Lehmann's bounds on two ¹Ag levels of Li₂⁴⁺ beside two charges −1 (60° rhombus, R = 0.8 bohr)

Two electrons move in the continuum around fixed point charges: Li(1), X(1), Li(2) and X(2) go round a rhombus of side R, whose angle at Li(1) is 60°, where R = 0.8. In atomic units Ĥ = h₁ + h₂ + 1/r₁₂, with h = −∇²/2 − 3/r_Li(1) + 1/r_X(1) − 3/r_Li(2) + 1/r_X(2). Energies omit the Coulomb energy among the centres, −4·3/0.8 + 1/0.8 + 9/1.3856 ≈ −7.255. The point group is D2h, with Li(1) at (0.69, 0, 0), X(1) at (0, 0.40, 0), Li(2) at (−0.69, 0, 0) and X(2) at (0, −0.40, 0). In the sector ¹Ag (totally symmetric), the levels are E₀ ≤ E₁ ≤ …, with each multiplet counted once. Enclose the lowest few together.

Energy bounds are rounded outwards (lower ones and ρ down, upper ones up), and certified gaps are rounded up. The height above E₀ and its percentage come from the printed bounds.

The states of h below −0.392 are counted by the eigenvalues above 1 of its Birman–Schwinger kernel. Expanding that in 2024 Sturmians, with a bound on the rest, shows that eigenvalue number 31 is at most 0.999, so there are only 30: 8×ag + 5×b₃u + 5×b₁u + 5×b₂u + 2×b₂g + 2×b₁g + 2×b₃g + au. Gaussian orbitals |i⟩ approximate those, and b₃u + 2×ag + b₁g + b₂g + b₂u + b₁u more allow for correlation. Bounds on their residuals prove h ≥ Σ eᵢ|i⟩⟨i| − 0.392(1 − P), where P projects on all 37. These are the main ones used below, with their radius about the centre of |charge|, their mean inverse distance from each kind of centre (which shows where they sit) and their e:

orbital | √⟨r²⟩ | ⟨1/r_Li(1)⟩ | ⟨1/r_X(1)⟩ | e
1ag | 0.910 | 1.79 | 1.22 | −4.484
1b₃u | 0.978 | 1.86 | 1.10 | −4.004
2ag | 2.4 | 0.59 | 0.53 | −1.376
2b₃u | 2.7 | 0.55 | 0.46 | −1.174
3ag | 2.4 | 0.57 | 0.57 | −1.028
4ag | 3.2 | 0.37 | 0.38 | −0.802
5ag | 4.7 | 0.31 | 0.29 | −0.684

Without repulsion a configuration has its bare energy, the sum of its e. A state with an electron outside P is only known to lie above −4.484 − 0.392 = −4.876, a ceiling on every bound from these orbitals. Bazley's projection restores part of the repulsion: by Cauchy–Schwarz, 1/r₁₂ is at least the operator that is (Q r₁₂ Q)⁻¹ on a set Q of configurations and 0 elsewhere, so that replacement lowers every level.

Alone in Q, a configuration is lifted by 1/⟨r₁₂⟩, which is less than its true ⟨1/r₁₂⟩, while the others stay at their bare energies. The lowest few are:

sector | configuration | bare | ⟨r₁₂⟩ | bare + 1/⟨r₁₂⟩ | ⟨1/r₁₂⟩
¹Ag | (1ag)² | −4.484 − 4.484 = −8.968 | 1.154 | −8.10 | 1.25
¹Ag | (1b₃u)² | −4.004 − 4.004 = −8.008 | 1.221 | −7.19 | 1.27
¹Ag | 1ag 2ag | −4.484 − 1.376 = −5.860 | 2.356 | −5.44 | 0.566
¹Ag | 1ag 3ag | −4.484 − 1.028 = −5.512 | 2.319 | −5.08 | 0.577
¹Ag | 1ag 4ag | −4.484 − 0.802 = −5.286 | 3.127 | −4.97 | 0.371
¹Ag | 1b₃u 2b₃u | −4.004 − 1.174 = −5.178 | 2.614 | −4.80 | 0.532
¹Ag | 1ag 5ag | −4.484 − 0.684 = −5.168 | 4.485 | −4.95 | 0.297

That projection supplies a ρ ≤ Eₙ. Take the lowest n Ritz functions ψ of K correlated Gaussians, with upper bounds λ and residuals r = (Ĥ − λ)ψ. If their matrix of (Ĥ − x)(Ĥ − ρ) has k negative eigenvalues, then at least k levels lie between x and ρ, so Eₙ₋ₖ > x. That is Lehmann's bound. Even with half its kinetic energy, h is certified to stay above −10.1. So with T the electrons' kinetic energy and any s > 0, Ĥ + c ≥ (T + s)/2 for c = 20.2 + s/2. Dividing the product by Ĥ + c gives a weighted bound, in which (ρ + c)μ takes the place of ‖r‖² when x is near λ, for a certified μ ≥ 2⟨r|(T + s)⁻¹|r⟩. For comparison, "one by one" estimates the gap from applying that to single functions from the top down, each taking as its ρ the better of the result for the level above and Bazley's bound on it.

¹Ag has 10·11/2 (ag⊗ag) + 6·7/2 (b₃u⊗b₃u) + 6·7/2 (b₁u⊗b₁u) + 6·7/2 (b₂u⊗b₂u) + 3·4/2 (b₂g⊗b₂g) + 3·4/2 (b₁g⊗b₁g) + 2·3/2 (b₃g⊗b₃g) + 1·2/2 (au⊗au) = 134 configurations. With Q made from the lowest orbitals:

orbitals | size of Q | E₀ ≥ | E₁ ≥ | E₂ ≥
1 | 1 | −8.102 | −8.008 | −5.860
2 | 2 | −8.091 | −6.932 | −5.860
3 | 3 | −8.090 | −6.931 | −5.860
4 | 4 | −8.089 | −6.930 | −5.860
6 | 8 | −8.078 | −6.905 | −5.512
9 | 13 | −8.076 | −6.901 | −5.414
13 | 22 | −8.076 | −6.900 | −5.414
30 | 91 | −8.071 | −6.890 | −5.401
33 | 109 | −8.062 | −6.826 | −5.399
37 | 134 | −8.039 | −6.772 | −5.380

Take n = 2, ρ = −5.38, s = 5 and c = 22.7. In brackets is each Ritz value's gap to its weighted lower bound, with both rounded outwards:

K | λ₀ | λ₁ | seconds
8 | −7.918 (1.179) | −6.486 (1.735) | 0.6
16 | −7.953 (0.154) | −6.564 (0.445) | 1.1
32 | −7.961 (0.032) | −6.576 (0.082) | 3.1
64 | −7.9629 (0.0041) | −6.578 (0.011) | 11
128 | −7.96314 (0.00055) | −6.5786 (0.0015) | 43
256 | −7.963172 (0.000081) | −6.57872 (0.00021) | 180

At K = 256, the certified gaps compare with the estimates from the matrix's diagonal alone:

level | ‖r‖²/(ρ − λ) | unweighted gap | μ(ρ + c)/(ρ − λ) | weighted gap | one by one
E₀ | 0.543/2.583172 ≈ 0.21 | 0.22 | 1.20×10⁻⁵·17.32/2.583172 ≈ 8.0×10⁻⁵ | 0.000081 | 0.00014
E₁ | 0.474/1.19872 ≈ 0.40 | 0.40 | 1.40×10⁻⁵·17.32/1.19872 ≈ 0.00020 | 0.00021 | 0.00020

level | leading configurations (uncertified) | best enclosure | height above E₀
E₀ | (1ag)² 83%, (1b₃u)² 16% | [−7.963253, −7.963172] | —
E₁ | (1b₃u)² 80%, (1ag)² 14% | [−6.57893, −6.57872] | [1.384242, 1.384533] (±0.011%)